Enclosing the natural occupation numbers of GeBr⁺

GeBr⁺ has a bond of 2.22 Å, with z pointing from Ge to Br. Ĥ is the Coulomb Hamiltonian of 10 electrons (56 more are frozen) in 8 orbitals: 13σ² 14σ² 7π⁴ 15σ² of Hartree–Fock (RHF) in cc-pVTZ, and the 3 virtual combinations closest to the STO-3G space. Its rounded integrals define a finite-basis problem, not the continuum one. Energies are in mEh, with totals counted from E(RHF) = −4647.634 Eh. The Fock levels are 13σ −1254 (87% on Br), 14σ −870 (65% on Ge), 7π −662 (91% on Br), 15σ −653 (55% on Ge), 8π −186 (91% on Ge) and 16σ 9 (67% on Ge). Percentages are uncertified weights of orbitals on atoms and, below, of vectors in excitations i → a of the RHF determinant (only the largest are listed).

ψ is the lowest of 328 ¹A₁ states (in C₂v), and n₁ ≥ … ≥ n₈ are the eigenvalues of its spin-summed one-electron density matrix. Given sharp floors L under its energy and β under the next level, bound them from the energies E and occupations of trial states φ: the normalized Møller–Plesset wavefunctions through a given order. Bounds are rounded outwards. Widths are taken from the printed bounds; other table entries, intermediate steps and diagnostics use unrounded values.

As an exception, sums of occupations come from their rounded bounds. The margin (±) from Weyl's inequality is rounded up.

The second ¹A₁ level (88% 7π → 8π), rounded down, is β = 154. A verified Cholesky factorization of Ĥ − β plus a rank-one term proves that only ψ lies below it (this step needs the whole matrix, and is not timed below). A converged Temple bound gives L ≈ −47.376. By Eckart, the angle between φ and ψ has sin²θ ≤ (E − L)/(β − L). Half of any orbital's occupation is a probability, sin²α, and no measurement separates two states by more than their angle, so α moves by at most θ. By min–max this holds for each n_k.

Order 2 lies 2.5001 above L, so θ ≤ arcsin √(2.5001/201.376) ≈ 0.1117. Its n₆ = 0.0297 has α = 0.1222, so ψ's lies between 2 sin²(0.1222 − θ) and 2 sin²(0.1222 + θ), in [0.0002, 0.1074]. Its n₅ = 1.9553 has α = 1.4208, so ψ's lies between 2 sin²(1.4208 − θ) and 2 sin²(1.4208 + θ), in [1.866, 1.998]. Weyl's inequality with the trace distance gives only n₆ = 0.0297 ± 0.223, which does not even prove it positive. The last column divides by the uncertified true n₆ = 0.0444.
φ | dimension | ms to find φ | E − L | θ ≤ | true θ (uncertified) | n₅ of φ | of ψ | n₆ of φ | of ψ | width/n₆
RHF | 1 | <0.1 | 47.4 | 0.507 | 0.26 | 2 | [1.529, 2] | 0 | [0, 0.471] | 11
order 1 | 44 | 0.4 | 8.70 | 0.210 | 0.12 | 1.9762 | [1.803, 2] | 0.0184 | [0, 0.181] | 4.1
order 2 | 251 | 0.5 | 2.50 | 0.112 | 0.059 | 1.9553 | [1.866, 1.998] | 0.0297 | [0.0002, 0.1074] | 2.4
order 3 | 328 | 0.7 | 1.26 | 0.0792 | 0.036 | 1.9453 | [1.882, 1.985] | 0.0391 | [0.007, 0.095] | 2.0
order 4 | 328 | 0.8 | 1.04 | 0.0718 | 0.022 | 1.9409 | [1.882, 1.980] | 0.0410 | [0.010, 0.092] | 1.8
order 6 | 328 | 1 | 1.21 | 0.0776 | 0.019 | 1.9384 | [1.873, 1.981] | 0.0434 | [0.009, 0.100] | 2.0
order 8 | 328 | 1 | 1.62 | 0.0898 | 0.021 | 1.9380 | [1.861, 1.985] | 0.0440 | [0.006, 0.112] | 2.4

With order 4's θ ≤ 0.0718:
occupation | φ's natural orbital | in φ | α | in ψ
n₁ | 92% 13σ | 1.9995 | 1.5548 | [1.984, 2]
n₂, n₃ | 100% 7π | 1.9843 | 1.4821 | [1.948, 2]
n₄ | 57% 14σ | 1.9804 | 1.4718 | [1.942, 1.999]
n₅ | 63% 15σ | 1.9409 | 1.3980 | [1.882, 1.980]
n₆, n₇ | 100% 8π | 0.0410 | 0.1436 | [0.010, 0.092]
n₈ | 100% 16σ | 0.0286 | 0.1199 | [0.004, 0.073]

The weak occupations, from n₆ on, add up to [0.02, 0.26], while 10 less the others gives [0.02, 0.30]. No occupation is proved to lie between 0.02 and 1.98, a common rule for choosing active orbitals, and 7 remain undecided. Lowering L by 0.1 would widen n₆ to [0.009, 0.095], by 1 to [0.003, 0.117] and by 10 to [0, 0.268].

Varying Ge–Br, with new orbitals, order 4 gives:
Ge–Br | E − L | β − L | θ ≤ | n₅ of φ | of ψ | n₆ of φ | of ψ
1.90 Å | 0.101 | 281 | 0.0190 | 1.9464 (15σ) | [1.933, 1.959] | 0.0377 (8π) | [0.028, 0.049]
2.22 Å | 1.04 | 201 | 0.0718 | 1.9409 (15σ) | [1.882, 1.980] | 0.0410 (8π) | [0.010, 0.092]
2.60 Å | 8.07 | 127 | 0.255 | 1.9319 (15σ) | [1.637, 2] | 0.0551 (16σ) | [0, 0.335]
3.00 Å | 14.2 | 73 | 0.458 | 1.8885 (15σ) | [1.178, 2] | 0.1133 (16σ) | [0, 0.826]
3.60 Å | 2.46 | 30 | 0.292 | 1.6720 (15σ) | [1.153, 1.969] | 0.3308 (16σ) | [0.032, 0.850]